Ground-state conditions on ⟨Z⟩ for the spin-1/2 XXZ model in a field on the kagome lattice, Δ = 2, h = 5

Spins 1/2 with Pauli matrices X, Y, Z sit on the infinite kagome lattice (3.6.3.6). Its 2D cell has three sites (A1 to A3), and A2(0,1) is A2 shifted by (0,1) cells. Each cell's six bonds are equivalent, with J = 1: A1–A2, A1–A2(0,1), A1–A3, A1–A3(−1,1), A2–A3, A2–A3(−1,0).
H = Σ J (XᵢXⱼ + YᵢYⱼ + Δ ZᵢZⱼ) − h Σ Zᵢ counts each bond once, with Δ = 2 and h = 5. Bound m, the mean of ⟨Z⟩ over the sites, from both sides, for every periodic state that has the least energy per site, e.

Bounds and ranges are rounded outwards (lower ends down, upper ends up), and a tiny safety margin can shift even round values. Widths and percentages come from the printed numbers.

Let t be the mean of ⟨XX + YY⟩ over the bonds, z that of ⟨ZZ⟩ over the bonds and m that of ⟨Z⟩ over the sites. Then e = 2t + 4z − 5m. Averaged over spin rotations about z, a bond has ⟨XX⟩ = ⟨YY⟩ = t/2. A ground state is stationary, ⟨[H, O]⟩ = 0 for any local O. It is also stable, ⟨P†[H, P]⟩ ≥ 0, as no local operator P can lower its energy (Bratteli–Kishimoto–Robinson). Both conditions are linear in the state, so they survive averaging over symmetries.

Call A1 site 0 and its neighbours A2, A3, A2(0,1), A3(−1,1) sites 1 to 4. Then
  [H, X₀]/2i = −5Y₀ + 2Y₀Z₁ + 2Y₀Z₂ + 2Y₀Z₃ + 2Y₀Z₄ − Z₀Y₁ − Z₀Y₂ − Z₀Y₃ − Z₀Y₄
  [H, Y₀]/2i = 5X₀ − 2X₀Z₁ − 2X₀Z₂ − 2X₀Z₃ − 2X₀Z₄ + Z₀X₁ + Z₀X₂ + Z₀X₃ + Z₀X₄
For P = aX₀ + ibY₀, stability reads a²(5m − 8z − 2t) + 2ab(−5 + 8m) + b²(5m − 8z − 2t) ≥ 0 for all real a and b. In particular a = ±b gives 26m − 16z − 4t − 10 ≥ 0 and −6m − 16z − 4t + 10 ≥ 0.

Any state bounds e from above. These repeat a unit along the given cell vectors, perhaps with commuting or disjoint gates on top, so that interval arithmetic can evaluate them on the infinite lattice.
optimized unit | repeated by | e ≤
three unentangled spins | (1,0) (0,1) | −3 + 10⁻⁶
three spins with 6 commuting gates exp(−iθSᶻSᶻ), one a bond, in local axes | (1,0) (0,1) | −3.4315
one 15-site cluster | (2,−3) (1,1) | −3.3751
one 14-site and one 10-site cluster joined by five 4-site gates | (2,0) (2,−4) | −3.4792

The matrix ⟨P†Q⟩ over any list of operators is positive semidefinite in every state. A ground state averaged over symmetries keeps its energy, so entries can be equated under translations and 12 point operations, and many vanish or coincide by spin symmetries and time reversal. Optimizing over the remaining entries, or moments, is a semidefinite program, whose dual certificate is verified in interval arithmetic. The list is centred on A1, with 1 included, and reach is the sum of an operator's sites' distances from the centre, in bonds. This positivity uses X, Y, Z to reach 4 (135); H's own bond strings to reach 5 (102); other Pauli strings on bonds to reach 3 (84); products of spins two steps apart to reach 2 (108). Stability uses X, Y, Z to reach 3 (81); bond strings to reach 2 (54). The equations come from those short products O of two listed operators whose commutator needs no new moment. Each row minimizes and maximizes m, and also e where no trial energy is assumed.
row | constraints | moments | equations | m | width, of the possible 2 | e | seconds for m
1 | positivity, and e at most the unentangled state's | 953 | 0 | 0.082 to 0.598 | 26% | ≥ −3.6570 | 3
2 | positivity, and e at most the best trial state's | 953 | 0 | 0.222 to 0.464 | 12% | ≥ −3.6570 | 3
3 | positivity and stationarity, with no trial state | 953 | 21 | −1.000 to 1.000 | 100% | −3.6563 to 9.0001 | 2
4 | row 3, and stability for P on one site | 953 | 21 | 0.084 to 0.715 | 32% | −3.6563 to −1.5624 | 3
5 | row 3, and stability for sums of one-site operators | 983 | 22 | 0.096 to 0.656 | 28% | −3.6563 to −1.6666 | 4
6 | row 5, with bond strings in those sums | 1406 | 61 | 0.116 to 0.586 | 24% | −3.6563 to −2.2852 | 5
7 | row 6 without stationarity | 1406 | 0 | 0.113 to 0.589 | 24% | −3.6570 to −2.2774 | 5
8 | row 6, and e at most the best trial state's | 1406 | 61 | 0.228 to 0.463 | 12% | ≥ −3.6563 | 6
9 | row 8 with longer lists | 3257 | 139 | 0.261 to 0.453 | 9.6% | ≥ −3.6351 | 49

Row 9 takes H's own bond strings to reach 6 (132); other Pauli strings on bonds to reach 4 (108); products of spins two steps apart to reach 3 (180); three-spin products to reach 2 (162) for positivity and X, Y, Z to reach 5 (201) for stability. The trial energy alone (row 2) leaves a window of 0.242, stability and stationarity alone (row 6) leave 0.47, and together (row 8) they leave 0.235. With no wavefunction at all, the conditions prove e ≤ −2.2852, which is weaker than even the unentangled state.

The rows' certificates aren't printed. Row 9 gives the best lower bound on e, and a trial state the best upper one. So −3.6351 ≤ e ≤ −3.4792, which is 0.4792 to 0.6351 below the unentangled state's −3. Diagonalizing 12 sites with periods (2,−2) (1,1) gives an uncertified −3.6052.
The result is 0.261 ≤ m ≤ 0.453, from row 9. The unentangled state has 0.333, and the best trial state has 0.333. Row 8 also bounds other symmetry-averaged means:
mean | proved range
t | −0.587 to −0.333
z | −0.319 to −0.058
XX on A1–A2(1,0) (2 steps apart) | −0.119 to 0.258
XX on A1–A1(0,1) (2 steps apart) | −0.116 to 0.258
XX on A1–A1(1,0) (3 steps apart) | −0.387 to 0.349
XX on A1–A2(−1,0) (3 steps apart) | −0.198 to 0.201

At other fields, row 6 needs no trial state to give:
h | m | e | width of e's range, relative to its lower end
2 | −0.103 to 0.411 | −2.7973 to −1.3324 | 52%
3 | −0.022 to 0.464 | −3.0386 to −1.5453 | 49%
4 | 0.048 to 0.523 | −3.3310 to −1.8646 | 44%
6 | 0.185 to 0.641 | −4.0182 to −2.8134 | 30%
7 | 0.247 to 0.689 | −4.4195 to −3.4453 | 22%
9 | 0.398 to 0.869 | −5.3947 to −5.0131 | 7.1%